Three Coulomb attractions of strengths 1, 2 and 6 between masses 2, 3 and ∞

In the 3D continuum (ħ = 1), three particles with masses 2, 3 and ∞ have
H = p₁²/4 + p₂²/6 − 1/r₁₂ − 2/r₁₃ − 6/r₂₃.
E is the bottom of the spectrum, with particle 3 fixed.

Final and intermediate bounds are rounded outwards (lower ones down, upper ones up), with their coefficients rounded in the safe direction and the minima after the result to the nearest. Gaps come from the printed bounds.

1. Pairs. If the momentum k is conjugate to a separation r, then ak² − g/r is a hydrogen atom, so at least −g²/(4a). A sum of such terms is at least the sum of their minima. If each particle splits its kinetic energy equally among its pairs, they get a = 5/24, 1/8, 1/12, and E ≥ −(1/(5/24) + 4/(1/8) + 36/(1/12))/4 = −117.2.

2. Better shares. Each of these momenta is conjugate to its pair's separation, and is squared using p₃ as a name for −p₁ − p₂:
k₁₂ = 0.9p₁ − p₂/10, k₁₂² = 0.9p₁² + p₂²/10 − 0.09p₃²
k₁₃ = p₁, k₁₃² = p₁²
k₂₃ = 0.95p₂ − p₃/20, k₂₃² = −0.0475p₁² + 0.95p₂² + p₃²/20
The kinetic energy is at least 50k₁₂²/543 + 0.175k₁₃² + 30k₂₃²/181, term by term:
p₁²: 0.9·(50/543) + 0.175 − 0.0475·(30/181) = 1/4
p₂²: 0.1·(50/543) + 0.95·(30/181) = 1/6
p₃²: −0.09·(50/543) + 0.05·(30/181) = 0
So E ≥ −(1/(50/543) + 4/0.175 + 36/(30/181))/4 ≥ −62.73.

3. Local energy. The positive ψ = exp(−1.2r₁₂ − 4r₁₃ − 18r₂₃) cancels every 1/r, and by Barta's inequality E is at least the least value of
Hψ/ψ = −0.6 − 4 − 54 − 2.4·cos θ₁ − 7.2·cos θ₂,
where θᵢ is the triangle's angle at i. The cosine terms are largest on a line with particle 3 in the middle, where they give 7.2 + 2.4 = 9.6. So E ≥ −68.2.

4. A trial state. Any state's mean energy bounds E from above. Put r₁₂ = x + y, r₁₃ = x + z, r₂₃ = y + z, with volume r₁₂r₁₃r₂₃ dx dy dz. For the weight exp(−αx − βy − γz), let Π = αβγ. In units of 1/Π³, the overlap (the integral of 1) is 2(α + β + γ)(αβ + αγ + βγ) − 4Π, and the integral of 1/r₁₂ is 2α²β² + (α + β + γ)Π. By parts, ψ = e^(−F) has ⟨p²⟩ = ⟨∇²F⟩/2. Take ψ = exp(−3r₁₃/2 − 5r₂₃).
ψ² has (α, β, γ) = (3, 10, 13), Π = 390 and overlap 2·26·199 − 4·390 = 8788. 1/r₁₂ gives 2·30² + 10140 = 11940, 1/r₁₃ gives 2·39² + 10140 = 13182 and 1/r₂₃ gives 2·130² + 10140 = 43940.
Then p₁² gives (3/2)·13182 = 19773 and p₂² gives 5·43940 = 219700. The kinetic energy is (1/4)·19773 + (1/6)·219700 = 498719/12 and the net attraction is 11940 + 2·13182 + 6·43940 = 301944.
Multiplying the exponents by λ gives ⟨H⟩ ≤ 4.7292λ² − 34.358λ. At λ ≈ 3.633, E ≤ −34.358²/(4·4.7292) ≤ −62.40.

Result: −62.73 ≤ E ≤ −62.40. Relative to the trial state's total binding, 62.40, the gaps are 87.8% (equal shares), 0.53% (tuned shares) and 9.3% (local energy). A large basis gives −62.47 (uncertified), 0.26 above the lower bound and 0.07 below the upper.

In the trial state at λ = 3.633, ⟨p₁²⟩ ≈ 29.697, ⟨p₂²⟩ ≈ 329.97 and ⟨p₃²⟩ ≈ 359.66. The pair terms of step 2 then average:
12: (50/543)·27.355 − 4.9361 ≈ −2.42, against the minimum −2.71
13: 0.175·29.697 − 2·5.4495 ≈ −5.70, against the minimum −5.71
23: (30/181)·330.04 − 6·18.165 ≈ −54.29, against the minimum −54.30

Second case. Three particles with masses 2, 3 and ∞ have
H = p₁²/4 + p₂²/6 − 1/r₁₂ − 3/r₁₃ − 1/r₂₃.

1. Pairs. If each particle splits its kinetic energy equally among its pairs, they get a = 5/24, 1/8, 1/12, and E ≥ −(1/(5/24) + 9/(1/8) + 1/(1/12))/4 = −22.2.

2. Better shares. Each of these momenta is conjugate to its pair's separation, and is squared using p₃ as a name for −p₁ − p₂:
k₁₂ = p₁/3 − 2p₂/3, k₁₂² = p₁²/3 + 2p₂²/3 − 2p₃²/9
k₁₃ = 0.9p₁ − p₃/10, k₁₃² = 0.9p₁² − 0.09p₂² + p₃²/10
k₂₃ = 0.95p₂ − p₃/20, k₂₃² = −0.0475p₁² + 0.95p₂² + p₃²/20
The kinetic energy is at least 0.13k₁₂² + 0.235k₁₃² + 0.106k₂₃², term by term:
p₁²: (1/3)·0.13 + 0.9·0.235 − 0.0475·0.106 ≤ 1/4
p₂²: (2/3)·0.13 − 0.09·0.235 + 0.95·0.106 ≤ 1/6
p₃²: −(2/9)·0.13 + 0.1·0.235 + 0.05·0.106 ≤ 0
So E ≥ −(1/0.13 + 9/0.235 + 1/0.106)/4 ≥ −13.86.

3. Local energy. The positive ψ = exp(−1.2r₁₂ − 6r₁₃ − 3r₂₃) cancels every 1/r, and by Barta's inequality E is at least the least value of
Hψ/ψ = −0.6 − 9 − 3/2 − 3.6·cos θ₁ − 1.2·cos θ₂,
where θᵢ is the triangle's angle at i. The cosine terms are largest on a line with particle 3 in the middle, where they give 3.6 + 1.2 = 4.8. So E ≥ −15.9.

4. A trial state. Take ψ = exp(−r₁₂/2 − 4r₁₃ − 5r₂₃/2).
ψ² has (α, β, γ) = (9, 6, 13), Π = 702 and overlap 2·28·249 − 4·702 = 11136. 1/r₁₂ gives 2·54² + 19656 = 25488, 1/r₁₃ gives 2·117² + 19656 = 47034 and 1/r₂₃ gives 2·78² + 19656 = 31824.
Then p₁² gives (1/2)·25488 + 4·47034 = 200880 and p₂² gives (1/2)·25488 + (5/2)·31824 = 92304. The kinetic energy is (1/4)·200880 + (1/6)·92304 = 65604 and the net attraction is 25488 + 3·47034 + 31824 = 198414.
Multiplying the exponents by λ gives ⟨H⟩ ≤ 5.8912λ² − 17.817λ. At λ ≈ 1.512, E ≤ −17.817²/(4·5.8912) ≤ −13.47.

Result: −13.86 ≤ E ≤ −13.47. Relative to the trial state's total binding, 13.47, the gaps are 64.8% (equal shares), 2.9% (tuned shares) and 18.0% (local energy). A large basis gives −13.51 (uncertified).

In the trial state at λ = 1.512, ⟨p₁²⟩ ≈ 41.239, ⟨p₂²⟩ ≈ 18.949 and ⟨p₃²⟩ ≈ 54.956. The pair terms of step 2 then average:
12: 0.13·14.167 − 3.4607 ≈ −1.62, against the minimum −1.92
13: 0.235·40.905 − 3·6.3861 ≈ −9.55, against the minimum −9.57
23: 0.106·18.790 − 4.3209 ≈ −2.33, against the minimum −2.36